A lower bound from overlapping impurity models for a benzenoid C₂₆H₁₆ hydrocarbon of six rings in the Hubbard model

The molecule is C₂₆H₁₆, with the SMILES c1ccc2c(c1)ccc1ccc3c(ccc4ccc5ccccc5c43)c12. Its 26 carbons, numbered in that order, have one π orbital each, and the 31 bonds are 1–2–3–4–5–6, 7–8–…–25, 1–6, 4–26, 5–7, 9–26, 12–25, 13–26, 16–25 and 19–24. The Hamiltonian is H = −t Σ hᵢⱼ + U Σ nᵢ↑nᵢ↓, where hᵢⱼ = Σσ (c†ᵢσ cⱼσ + h.c.) hops along a bond. Here t = 1 and U = 2, so energies are in units of t.

We bound E₀, the lowest energy of this finite lattice model with 26 π electrons, by writing H as small impurity models plus free electrons.

Bounds are rounded outwards (lower ones down, upper ones up). Gaps and their percentages come from the printed numbers.

The Hückel levels are ±2.568, ±2.369, ±2.055, ±1.820, ±1.576, ±1.463, ±1.352, ±1.206, ±1.144, ±0.938, ±0.729, ±0.582 and ±0.539, so 26 free electrons close a shell below a gap of 1.078. The best determinant found gives −23.682 and a matrix-product state of bond dimension 320 gives E₀ ≤ −25.325. The difference, 1.643, serves as the correlation energy.

Let P be the spin-summed density matrix of free electrons at a temperature τ. For τ = 0.5, the best of seven tried for single atoms, the chemical potential is 0.00 and the occupations, each rounded from its full value, are 1.99, 1.98, 1.97, 1.95, 1.92, 1.90, 1.87, 1.84, 1.82, 1.73, 1.62, 1.52, 1.49, 0.51, 0.48, 0.38, 0.27, 0.18, 0.16, 0.13, 0.10, 0.08, 0.05, 0.03, 0.02 and 0.01. In P, atom i is tied to just one other orbital, its bath fᵢ ∝ Σ Pᵢⱼcⱼ over j ≠ i. Since 2n↑n↓ = (n − 1)² + (n − 1), we take from H, for each atom, the two-orbital piece (nᵢ − 1)² − vΣσ(c†ᵢσfᵢσ + h.c.), with fᵢ normalized. What remains has no interaction, and the lowest energies of all the parts add up to a lower bound, although the fᵢ overlap. A piece's lowest energy is 0.5 − √(0.25 + 4v²). Below, fᵢ is row i of 100P, rounded and without its smallest entries, for the first of the equivalent atoms; v is tuned; and the slack is the piece's mean in the symmetry-averaged trial state less its bound.

atoms | fᵢ ∝ | v | energy ≥ | slack
1, 21 | 58c₆ + 57c₂ − 15c₄ − 7c₇ + 4c₉ | 0.47 | −0.5648 | 0.053
2, 22 | 58c₃ + 57c₁ − 15c₅ − 6c₂₆ + 5c₈ | 0.49 | −0.6002 | 0.051
3, 23 | 58c₂ + 52c₄ − 17c₆ − 7c₁₃ − 5c₉ − 3c₇ | 0.48 | −0.5825 | 0.057
4, 24 | 52c₃ + 47c₅ + 46c₂₆ − 15c₁ − 13c₈ − 6c₁₄ − 5c₁₂ − 3c₁₀ | 0.57 | −0.7449 | 0.059
5, 19 | 51c₆ + 50c₇ + 47c₄ − 15c₂ − 12c₉ − 5c₁₃ + 4c₁₁ | 0.57 | −0.7449 | 0.057
6, 20 | 58c₁ + 51c₅ − 17c₃ − 8c₈ − 3c₂₆ | 0.44 | −0.5122 | 0.059
7, 18 | 60c₈ + 50c₅ − 14c₂₆ − 8c₁₀ − 7c₁ + 4c₁₂ − 3c₃ | 0.42 | −0.4776 | 0.063
8, 17 | 60c₇ + 50c₉ − 13c₄ − 8c₆ − 8c₁₁ + 5c₂ − 3c₁₃ | 0.42 | −0.4776 | 0.060
9, 16 | 50c₈ + 50c₁₀ + 47c₂₆ − 12c₅ − 12c₁₂ − 5c₃ − 5c₁₄ + 4c₁ + 3c₁₆ | 0.56 | −0.7266 | 0.065
10, 15 | 59c₁₁ + 50c₉ − 13c₁₃ − 8c₇ − 7c₂₅ + 4c₁₅ − 3c₄ | 0.4 | −0.4434 | 0.068
11, 14 | 59c₁₀ + 51c₁₂ − 14c₂₆ − 8c₈ − 6c₂₄ − 5c₁₆ + 4c₅ − 4c₁₄ | 0.46 | −0.5471 | 0.061
12, 13 | 51c₁₁ + 47c₁₃ + 47c₂₅ − 13c₁₅ − 12c₉ − 7c₂₃ − 5c₄ − 5c₁₉ + 4c₇ − 3c₁₇ | 0.53 | −0.6721 | 0.068
25, 26 | 47c₁₂ + 47c₁₆ + 46c₂₄ − 14c₁₄ − 14c₁₈ − 7c₁₀ − 6c₂₂ − 3c₂₀ − 3c₂₆ | 0.48 | −0.5825 | 0.077

The 26 pieces add up to at least −15.3528. H's one-body matrix less theirs has eigenvalues e = ±1.414, ±1.182, ±0.880, ±0.732, ±0.539, ±0.421, ±0.357, ±0.234, ±0.168, ±0.075, ±0.044, ±0.001 and ±0.0001, and the remainder is Σ e(n − 1) over those orbitals. With 26 electrons Σ e(n − 1) is at least −12.095, so E₀ ≥ −12.095 − 15.3528 = −27.4478. The 26 pieces' slacks add up to 1.596, which is 75% of the 2.1228 between this and the upper bound. The pieces take so much hopping that the gap at the Fermi level shrinks from 1.078 to almost nothing in the remainder.

With P unrounded, τ sets how far the baths reach. A piece can also be a bond with its baths (orthogonalized to it and each other), any one-body terms and tuned shares of U. Each bound is found and verified in about 0.2 s for atoms and 1.3 s for bonds, and gaps are shares of the correlation energy.

τ | neighbours' share of Σ Pᵢⱼ², i ≠ j | E₀ ≥ from 26 atoms | gap | E₀ ≥ from 31 bonds | gap
0.1 | 85% | −28.481 | 192% | −26.876 | 94%
0.2 | 87% | −28.179 | 174% | −26.633 | 80%
0.3 | 90% | −27.784 | 150% | −26.360 | 63%
0.5 | 95% | −27.414 | 127% | −26.172 | 52%
0.7 | 97% | −27.471 | 131% | −26.128 | 49%
1 | 99% | −27.789 | 150% | −26.227 | 55%
2 | 99.9% | −28.479 | 192% | −26.529 | 73%

Without baths, the bounds and gaps are −36.683 (691%) for atoms, −33.524 (499%) for bonds, −29.858 (276%) for triples and −27.355 (124%) for connected sets of four. At best, −26.128 ≤ E₀ ≤ −25.325. At other U, the best of those temperatures give:

U | best determinant | E₀ ≤ | τ | E₀ ≥ from atoms | gap | τ | E₀ ≥ from bonds | gap
0.5 | −33.432 | −33.534 | 0.2 | −33.764 | 225% | 0.2 | −33.624 | 88%
1 | −30.182 | −30.590 | 0.3 | −31.356 | 188% | 0.3 | −30.896 | 75%
4 | −14.261 | −17.375 | 1 | −21.432 | 130% | 1 | −18.858 | 48%
8 | −7.577 | −9.734 | 2 | −13.961 | 196% | 2 | −11.143 | 65%